Effective mass along ∇x from the ground state's density, in a hexagonal lattice with plane group p31m

In the infinite continuum, H = −∇² + (∇²√ρ)/√ρ has ground state √ρ, where

ρ = 1 + 0.3 C₁ + 0.3 C₂
C₁ = cos x + cos y + cos(x − y)
C₂ = sin(2x − y) − sin(x − 2y) − sin(x + y)

The coordinates are the phases of the reciprocal basis vectors, in which ∇² = ∂x² + ∂x∂y + ∂y². For small k along ∇x the lowest band is φ|k|². Bound φ = m/m*, which is also a mean-field condensate's superfluid fraction at this density.

Bounds are rounded outwards (lower ones down, upper ones up). Percentages come from the printed numbers.

For periodic u, the state √ρ exp(iκ(x + u)) has energy κ²J, where J = ⟨ρ|∇(x + u)|²⟩ is a mean over the cell. The best u is exact to order κ², so φ = min J. Subdividing the cell proves 0.15 ≤ ρ ≤ 1.91, so φ ≥ 0.15. By Cauchy–Schwarz, any conserved current also gives a lower bound. A uniform one gives φ ≥ 1/⟨1/ρ⟩ ≥ 0.69. At fixed x, ρ averages to 1 + 0.3 cos x, so the best u(x) gives the harmonic mean of that, φ ≤ 0.96.

Any u has a residual r = ∇·ρ∇(x + u), and correcting it would lower J by exactly ⟨r (−∇·ρ∇)⁻¹ r⟩. Replacing ρ there by its extremes puts the minimum between J − R/0.15 and J − R/1.91, where R = ⟨r (−∇²)⁻¹ r⟩. These 14 waves are needed, with −∇²f = tf:

wave | t | mean square
f₁ = sin x | 1 | 1/2
f₂ = sin y + sin(x − y) | 1 | 1
f₃ = cos(2x − y) − cos(x + y) | 3 | 1
f₄ = cos y − cos(x − y) | 1 | 1
f₅ = sin(2x − y) + sin(x + y) | 3 | 1
f₆ = sin 2x | 4 | 1/2
f₇ = cos 2y − cos(2x − 2y) | 4 | 1
f₈ = sin 2y + sin(2x − 2y) | 4 | 1
f₉ = cos(3x − y) − cos(2x + y) | 7 | 1
f₁₀ = cos(3x − 2y) − cos(x + 2y) | 7 | 1
f₁₁ = cos(2x − 3y) − cos(x − 3y) | 7 | 1
f₁₂ = sin 3x | 9 | 1/2
f₁₃ = sin 3y + sin(3x − 3y) | 9 | 1
f₁₄ = sin(4x − 2y) + sin(2x + 2y) | 12 | 1

∇x·∇C₁ = −f₁ − 0.5 f₂ and ∇x·∇C₂ = 1.5 f₃. So u = 0 has r = −0.3 f₁ − 0.15 f₂ + 0.45 f₃ and R = 0.3²×(1/2)/1 + 0.15²×1/1 + 0.45²×1/3 ≈ 0.1350, giving 0.10 ≤ φ ≤ 0.93, which gains nothing from below. Next vary u in f₁, f₂ and f₃.

−∇·(C₁∇f₁) = (1/4) f₂ + (3/4) f₅ + f₆
−∇·(C₂∇f₁) = (1/4) f₄ − (1/2) f₇ − (5/4) f₉
−∇·(C₁∇f₂) = (1/2) f₁ − (1/4) f₂ + (3/4) f₅ + f₈
−∇·(C₂∇f₂) = (1/4) f₄ − (1/2) f₇ − (5/4) f₁₀ + (5/4) f₁₁
−∇·(C₁∇f₃) = −(3/4) f₄ − (3/2) f₇ + (9/4) f₉ + (9/4) f₁₀
−∇·(C₂∇f₃) = (3/4) f₅ − (9/2) f₁₂ − (9/4) f₁₃ + 3 f₁₄

With coefficients c₁, c₂ and c₃, J = 1 + 0.3 c₁ + 0.3 c₂ − 0.9 c₃ + 0.5 c₁² + 0.15 c₁c₂ + 0.925 c₂² + 3 c₃². Near its minimum, u = −0.28 f₁ − 0.14 f₂ + 0.15 f₃ has J ≈ 0.870 and
r = 0.001 f₁ + 0.0005 f₂ + 0.06525 f₄ + 0.06075 f₅ + 0.084 f₆ + 0.0045 f₇ + 0.042 f₈ − 0.20625 f₉ − 0.15375 f₁₀ + 0.0525 f₁₁ + 0.2025 f₁₂ + 0.10125 f₁₃ − 0.135 f₁₄.
Then R ≈ 0.0216 (its largest parts being 28% from f₉, 20% from f₄ and 16% from f₁₀), so 0.72 ≤ φ ≤ 0.86. The best u has the symmetry of ∇x·∇ρ, and all such waves up to a cutoff give:

symmetrized waves in u | J ≤ | φ ≥ | φ ≤ | width/(1 − φ) | time
5 with t ≤ 3 | 0.87 | 0.75 | 0.86 | 69% | 0.9 ms
14 with t ≤ 7 | 0.852 | 0.801 | 0.848 | 30% | 5 ms
34 with t ≤ 19 | 0.8427 | 0.8358 | 0.8422 | 4.0% | 1 ms
78 with t ≤ 43 | 0.84122 | 0.84047 | 0.84117 | 0.44% | 1 ms
175 with t ≤ 97 | 0.841048 | 0.841021 | 0.841046 | 0.016% | 7 ms
388 with t ≤ 217 | 0.84104085 | 0.84104050 | 0.84104082 | 0.00020% | 17 ms

So 1.18900293 ≤ m*/m ≤ 1.18900339. Second order in ρ − 1 gives 1 − 0.1350, which is provably too high, by about 15% of 1 − φ.

Changing the modulation gives:

ρ | second order | certified φ
1 + 0.15 C₁ + 0.15 C₂ | 0.966 | [0.965, 0.966]
1 − 0.15 C₁ − 0.15 C₂ | 0.966 | [0.963, 0.964]
1 + 0.3 C₂ | 0.933 | [0.925, 0.926]
1 + 0.3 C₁ | 0.933 | [0.933, 0.934]